A particle in a polyiamond of 41 triangles

·· ·· ·· ▲A ·· ▲B ·· ▲C ·· ··
·· ▼D ▲E ▼F ▲G ▼H ▲I ▼J ▲K ··
▼L ▲M ▼N ▲O ▼P ▲Q ▼R ▲S ▼T ▲U
·· ▼V ▲W ▼X ▲Y ▼Z ▲a ▼b ▲c ··
▼d ▲e ▼f ▲g ▼h ▲i ▼j ▲k ·· ··
·· ▼l ·· ·· ·· ▼m ·· ▼n ▲o ··

These equilateral triangles of side 1 are joined along their common edges. Bound the lowest eigenvalue λ₁ of the continuum −∇² with hard walls. How much must be known about the higher levels?

Bounds are rounded outwards (lower ones down, upper ones up), and the tabulated levels μ are rounded down and Ritz values up. Gaps come from the printed bounds.

The area is 41√3/4, so Faber–Krahn gives λ₁ ≥ 1.023. Along the three lattice directions, chord lengths ℓ are at most (6, 5, 5) in P and Q; (5, 5, 5) in O; (6, 5, 4) in G and Z. Each chord costs at least π²/ℓ², |∇ψ|² is 2/3 of the three squared derivatives' sum, and no triangle, listed or not, has a smaller Σ1/ℓ² than the first, so λ₁ ≥ (2π²/3)(1/36 + 1/25 + 1/25) ≥ 0.7091.

Crouzeix–Raviart functions are linear on each triangle and match only at edge midpoints. Their lowest level μ obeys μu = 16u − 4s, where s sums u over the other edges of an edge's two triangles. By Collatz–Wielandt, the largest s/u for any positive u on the 48 inner edges bounds μ from below:

edge | u | s | s/u ≤
AF | 25 | 40 + 53 = 93 | 3.720
BH | 29 | 56 + 51 = 107 | 3.690
CJ | 17 | 41 + 22 = 63 | 3.706
DE | 24 | 40 + 47 = 87 | 3.625
EF | 40 | 25 + 24 + 47 + 53 = 149 | 3.725
EN | 47 | 24 + 40 + 42 + 66 = 172 | 3.660
FG | 53 | 25 + 40 + 56 + 74 = 195 | 3.680
GH | 56 | 29 + 53 + 74 + 51 = 207 | 3.697
GP | 74 | 53 + 56 + 81 + 86 = 276 | 3.730
HI | 51 | 29 + 56 + 41 + 63 = 189 | 3.706
IJ | 41 | 17 + 51 + 63 + 22 = 153 | 3.732
IR | 63 | 51 + 41 + 80 + 63 = 235 | 3.731
JK | 22 | 17 + 41 + 22 = 80 | 3.637
KT | 22 | 22 + 41 + 17 = 80 | 3.637
LM | 18 | 42 + 25 = 67 | 3.723
MN | 42 | 47 + 18 + 25 + 66 = 156 | 3.715
MV | 25 | 18 + 42 + 33 = 93 | 3.720
NO | 66 | 47 + 42 + 81 + 76 = 246 | 3.728
OP | 81 | 74 + 66 + 76 + 86 = 302 | 3.729
OX | 76 | 66 + 81 + 60 + 75 = 282 | 3.711
PQ | 86 | 74 + 81 + 80 + 86 = 321 | 3.733
QR | 80 | 63 + 86 + 86 + 63 = 298 | 3.725
QZ | 86 | 86 + 80 + 80 + 74 = 320 | 3.721
RS | 63 | 63 + 80 + 41 + 51 = 235 | 3.731
ST | 41 | 22 + 63 + 51 + 17 = 153 | 3.732
Sb | 51 | 63 + 41 + 56 + 29 = 189 | 3.706
TU | 17 | 22 + 41 = 63 | 3.706
VW | 33 | 25 + 60 + 38 = 123 | 3.728
WX | 60 | 76 + 33 + 38 + 75 = 222 | 3.700
Wf | 38 | 33 + 60 + 22 + 26 = 141 | 3.711
XY | 75 | 76 + 60 + 80 + 63 = 279 | 3.720
YZ | 80 | 86 + 75 + 63 + 74 = 298 | 3.725
Yh | 63 | 75 + 80 + 36 + 44 = 235 | 3.731
Za | 74 | 86 + 80 + 56 + 54 = 276 | 3.730
ab | 56 | 51 + 74 + 54 + 29 = 208 | 3.715
aj | 54 | 74 + 56 + 40 + 28 = 198 | 3.667
bc | 29 | 51 + 56 = 107 | 3.690
de | 9 | 22 + 9 = 31 | 3.445
ef | 22 | 38 + 9 + 9 + 26 = 82 | 3.728
el | 9 | 9 + 22 = 31 | 3.445
fg | 26 | 38 + 22 + 36 = 96 | 3.693
gh | 36 | 63 + 26 + 44 = 133 | 3.695
hi | 44 | 63 + 36 + 40 + 23 = 162 | 3.682
ij | 40 | 54 + 44 + 23 + 28 = 149 | 3.725
im | 23 | 44 + 40 = 84 | 3.653
jk | 28 | 54 + 40 + 9 = 103 | 3.679
kn | 9 | 28 + 3 = 31 | 3.445
no | 3 | 9 | 3.000

So μ ≥ 16 − 4×321/86 = 46/43, from PQ. Liu's bound 1/λ₁ ≤ 1/μ + (0.1893h)² allows for what such functions miss on triangles of side h. With h = 1 it gives λ₁ ≥ 1.030. From above, take a continuous piecewise linear ψ with these values on the lattice with h = 1/2, where dots lie on the wall:

                 ·       ·       ·
               ·   ·   ·   ·   ·   ·
     ·   ·   ·   3   ·   3   ·   2   ·
       ·   2   6   8   9   8   6   4   ·
 ·   ·   ·   8  12  14  14  12   8   4   ·
   ·   2   7  13  17  18  16  12   6   2   ·
     ·   5  11  16  19  18  14   8   ·   ·   ·
       ·   7  13  16  17  14   9   3   ·
 ·   ·   ·   7  11  13  12   8   ·   ·   ·
   ·   1   2   5   7   7   6   3   ·
     ·   1   ·   ·   ·   2   ·   1   ·
       ·   ·           ·   ·   ·   0   ·
         ·               ·       ·   ·   ·

With Σψ² = 5544 and Σψψ′ = 15089 over neighbouring pairs, λ₁ ≤ 32(16632 − 15089)/(16632 + 15089) ≤ 1.557. On finer meshes, the same two methods give:

h | edges | μ | lower | upper | gap/upper | time
1/2 | 219 | 1.298 | 1.283 | 1.545 | 17% | 10 ms
1/4 | 930 | 1.3632 | 1.359 | 1.461 | 7.0% | 20 ms
1/8 | 3828 | 1.3896 | 1.388 | 1.430 | 2.9% | 60 ms
1/16 | 15528 | 1.4006 | 1.400 | 1.418 | 1.3% | 0.7 s (also bounding λ₂ to λ₅)

The finest mesh also proves λ₂ ≥ ρ = 3.26. For a normalized trial state u of energy Λ < ρ and a field σ with div σ = −Λu, let η² = ∫|σ − ∇u|². Lehmann–Goerisch gives 1/λ₁ ≤ 1/Λ + ρη²/(Λ²(ρ − Λ)).

degree | triangles | η² | lower | upper Λ | gap/upper | time
2 | 164 | 0.033 | 1.375 | 1.432 | 4.0% | 10 ms
4 | 164 | 0.0085 | 1.399 | 1.4141 | 1.1% | 20 ms
2 | 356, graded | 0.0042 | 1.4051 | 1.4125 | 0.52% | 20 ms
4 | 548, graded | 3.94×10⁻⁵ | 1.408786 | 1.408856 | 0.0050% | 70 ms

Keep degree 4 without grading, whose lowest Ritz values are 1.415, 3.294, 3.722 and 5.647. With n states, ρ must bound level n + 1 and exceed the n-th of these.

n | source of ρ | ρ | λ₁ ≥ | gap/1.415
1 | two equal discs (Krahn–Szegő) | 2.04 | 1.386 | 2.0%
1 | h = 1/2 | 2.97 | 1.398 | 1.2%
1 | h = 1/4 | 3.16 | 1.398 | 1.2%
1 | h = 1/16 | 3.26 | 1.399 | 1.1%
2 | h = 1/16 | 3.68 | 1.400 | 1.1%
4 | h = 1/16 | 6.55 | 1.403 | 0.85%